Delsarte–Yudin and Cohn–Woo three-point bounds for 53 particles on the sphere S⁴ with the exponential repulsion exp(−2r)

N = 53 classical particles lie on the unit sphere in ℝ⁵, and r is the chord between two. The energy E sums exp(−2r) over all 1378 pairs, and E₀ is its minimum.

Bounds are rounded outwards (lower ones down, upper ones up). The percentages that pairs and triples leave or close come from the printed bounds, and shares of the slack are rounded so that they add up.

Write exp(−2r) as f(t), with t = x·y = 1 − r²/2. The zonal polynomials of S⁴ are P₁ = t, P₂ = (5t² − 1)/4, P₃ = (7t³ − 3t)/4, P₄ = (21t⁴ − 14t² + 1)/8, P₅ = (33t⁵ − 30t³ + 5t)/8, P₆ = (429t⁶ − 495t⁴ + 135t² − 5)/64, P₇ = (715t⁷ − 1001t⁵ + 385t³ − 35t)/64, … By the addition theorem, each structure factor S_k = 1 + (2/53) Σ_pairs P_k(t) is a sum of squares. For h = Σ c_k P_k,
E = 1404.5 c₀ − 26.5 h(1) + Σ_pairs (f − h) + 26.5 Σ_(k≥1) c_k S_k,
so E₀ ≥ 1404.5 c₀ − 26.5 h(1) if h ≤ f and c₁, c₂, … ≥ 0.

Where should h touch f? The uniform moments are ⟨t^j⟩ = 0, 1/5, 0, 3/35, 0, 1/21, 0, … If S₁ to S_m vanished, a particle's 52 partners would have Σ t^j = 53⟨t^j⟩ − 1 = −1, 48/5, −1, 124/35, −1, 32/21, −1, … up to j = m. Rule m, the Gauss or Radau quadrature for these sums, puts w partners at each root t of a polynomial. As f's derivatives are nonnegative, its Hermite interpolant there is an h ≤ f. Each has c_k ≥ 0, and proves E₀ ≥ 26.5 Σ w f. The last column is the rule's own 1 + Σ w P_(m+1)(t), which no real configuration can make negative. All entries are calculated from the unrounded t and w.
m | polynomial | t (w) | f(t) | lower bound | S_(m+1)
1 | 52t + 1 | −0.019 (52) | 0.05753 | 79.2 | −12
2 | (t + 1)(255t − 43) | −1 (8.36), 0.169 (43.64) | 0.01832, 0.07585 | 91.7 | −13
3 | 235t² + 20t − 43 | −0.472 (24.59), 0.387 (27.41) | 0.03232, 0.1093 | 100.43 | −4.5
4 | (t + 1)(301t² − 46t − 43) | −1 (2.3), −0.309 (28.09), 0.462 (21.61) | 0.01832, 0.03931, 0.1256 | 102.315 | −3.8
5 | 231t³ + 70t² − 79t − 10 | −0.702 (9.54), −0.119 (25.58), 0.518 (16.88) | 0.02497, 0.05019, 0.1404 | 103.124 | −0.35
6 | (t + 1)(483t³ + 119t² − 161t − 17) | −1 (0.29), −0.667 (10.23), −0.101 (24.93), 0.522 (16.55) | 0.01832, 0.02594, 0.05141, 0.1414 | 103.155 | 3.2
At m = 7, 63t⁴ + 420t³ + 98t² − 140t − 17 has a root outside (−1, 1). Rule 6 has S₈ = 3.3, S₉ = −1.6, S₁₀ = 0.34, S₁₁ = 1.4, S₁₂ = 1.3. Imposing S_k ≥ 0 up to k = 22 gives 103.178.

For an explicit h of degree 6, round the nodes to −1, −0.7, −0.7, −0.1, −0.1, 0.5, 0.5 (doubled where h is tangent). Calculated unrounded and shown to 6 decimals, f's divided differences are
order 0: 0.018316, 0.025027, 0.025027, 0.051484, 0.051484, 0.135335, 0.135335
order 1: 0.02237, 0.027145, 0.044096, 0.069421, 0.139752, 0.270671
order 2: 0.015918, 0.028252, 0.042209, 0.117217, 0.218198
order 3: 0.013704, 0.023262, 0.062507, 0.168301
order 4: 0.010619, 0.032705, 0.088162
order 5: 0.014724, 0.046214
order 6: 0.020994
h = 0.018316 + 0.02237(t + 1) + 0.015918(t + 1)(t + 0.7) + 0.013704(t + 1)(t + 0.7)² + 0.010619(t + 1)(t + 0.7)²(t + 0.1) + 0.014724(t + 1)(t + 0.7)²(t + 0.1)² + 0.020994(t + 1)(t + 0.7)²(t + 0.1)²(t − 0.5)
= 0.059084 + 0.083139t + 0.077652t² + 0.069039t³ + 0.071574t⁴ + 0.05881t⁵ + 0.020994t⁶
= 0.081749 + 0.126729 P₁ + 0.107928 P₂ + 0.070001 P₃ + 0.036494 P₄ + 0.014257 P₅ + 0.003132 P₆.
Here f − h = (t + 1)(t + 0.7)²(t + 0.1)²(t − 0.5)² f⁽⁷⁾(ξ)/5040 ≥ 0, h(1) = 0.44029 and E₀ ≥ 103.14.

Could real particles follow rule 6? Call its shells A, B, C, D. The polynomials ℓ_a = Σ ℓ_ak P_k that are 1 on shell a and 0 on the others are −0.0309 − 0.2091 P₁ − 0.4327 P₂ − 1.2545 P₃, 0.2817 − 0.2001 P₁ + 2.0691 P₂ + 2.551 P₃, 0.3755 − 0.7126 P₁ − 2.8917 P₂ − 1.8036 P₃, 0.3737 + 1.1219 P₁ + 1.2553 P₂ + 0.5071 P₃. Sums of their products would be uniform averages, so a pair in shell c, at t, would carry 53 Σ ℓ_ak ℓ_bk P_k(t)/n_k − ℓ_a(1)δ_bc − ℓ_b(1)δ_ac triangles with the other sides a and b, where n_k = 1, 5, 14, 30 counts harmonics. The table uses the unrounded t and ℓ, and takes each triangle on one of its sides.
ab on c | Gram determinant | count
AA on A | −4 | 1.37
AB on A | −2.779 | −3.343
AC on A | −1.212 | 3.578
AD on A | −0.229 | −2.316
BB on A | −1.78 | 8.493
BC on A | −0.59 | −10.428
BD on A | −0.021 | 15.507
CC on A | −0.041 | 27.999
CD on A | −0.177 | 3.786
DD on A | −1.089 | −0.429
BB on B | −0.928 | −0.738
BC on B | 0.01 | 2.852
BD on B | 0.302 | 6.876
CC on B | 0.521 | 13.464
CD on B | 0.343 | 8.914
DD on B | −0.353 | 0.32
CC on C | 0.967 | 9.91
CD on C | 0.718 | 8.176
DD on C | 0.39 | 4.67
DD on D | 0.467 | 8.32
The count is negative for AB on A, AD on A, BC on A, DD on A and BB on B. The count is positive, although a negative determinant forbids the triangle, for AA on A, AC on A, BB on A, BD on A, CC on A, CD on A and DD on B.

For three distinct particles x, y, z let u = x·y, v = x·z, p = y·z − uv and q = (1 − u²)(1 − v²). The zonal polynomials of the azimuths about x become Q₀ = 1, Q₁ = p, Q₂ = (4p² − q)/3, Q₃ = 2p³ − pq, Q₄ = (16p⁴ − 12p²q + q²)/5, Q₅ = (16p⁵ − 16p³q + 3pq²)/3, … Averaged over triples, M_k[i, j] = 51⟨u^i v^j Q_k⟩ + ⟨u^(i+j) (1 − u²)^k⟩ is positive semidefinite, by the same addition theorem, and the Gram determinant requires q ≥ p². A semidefinite program adds this up to total degree D, and interval arithmetic verifies its bound.
D | moments | nearest shells t (w) with w > 0.06, uncertified | lower bound | seconds
12 | 101 | −0.74 (6.8), −0.42 (6.6), −0.19 (4.5), −0.04 (17.9), 0.53 (16) | 103.183 | 1.3
14 | 146 | …, −0.28 (9.1), −0.04 (17.1), 0.23 (0.8), 0.53 (15.6), 0.64 (0.1) | 103.196 | 1.8
16 | 203 | …, −0.39 (5.6), −0.14 (15.3), 0.07 (7.7), 0.39 (0.5), 0.53 (15.1) | 103.2090 | 7.7

The best of 1000 numerical descents has, numerically, 18 kinds of site, with t from −0.953 to 0.699. Its verified energy gives 103.2090 ≤ E₀ ≤ 103.3008. Random positions average 115.47, so the correlation energy (the amount that the upper bound saves) is 12.17. Pairs alone leave 1.0% of the correlation energy. Triples close 4.1% of that at D = 12, 14.7% at D = 14 and 25.2% at D = 16, leaving 0.75%.

At D = 16 the gain over pairs (uncertified) falls to 37% without M₁, 65% without M₂, 56% without M₃, 76% without M₄ and 76% without M₅. It stays above 95% without any one of q ≥ p² and M₀. These tests don't cover the other constraints. S₁ to S₁₀ are 0, 0, 0, 0.00037, 0.00016, 0.24, 3.3, 1.8, 0.12, 0.42 in the relaxed optimum (where 0 means under 10⁻⁴) and 2.2×10⁻⁹, 0.00075, 0.0023, 0.013, 0.012, 0.52, 3.0, 1.5, 0.24, 0.80 in the trial. On the trial, the certificate's slack comes from penalized triangles (33%), M₅ (19%), M₂ (15%), M₄ (13%), M₃ (10%), M₁ (7%) and smaller terms (3%). No pair's slack can exceed the gap, so interval bounds on it show that a ground state has every r ≥ 0.17.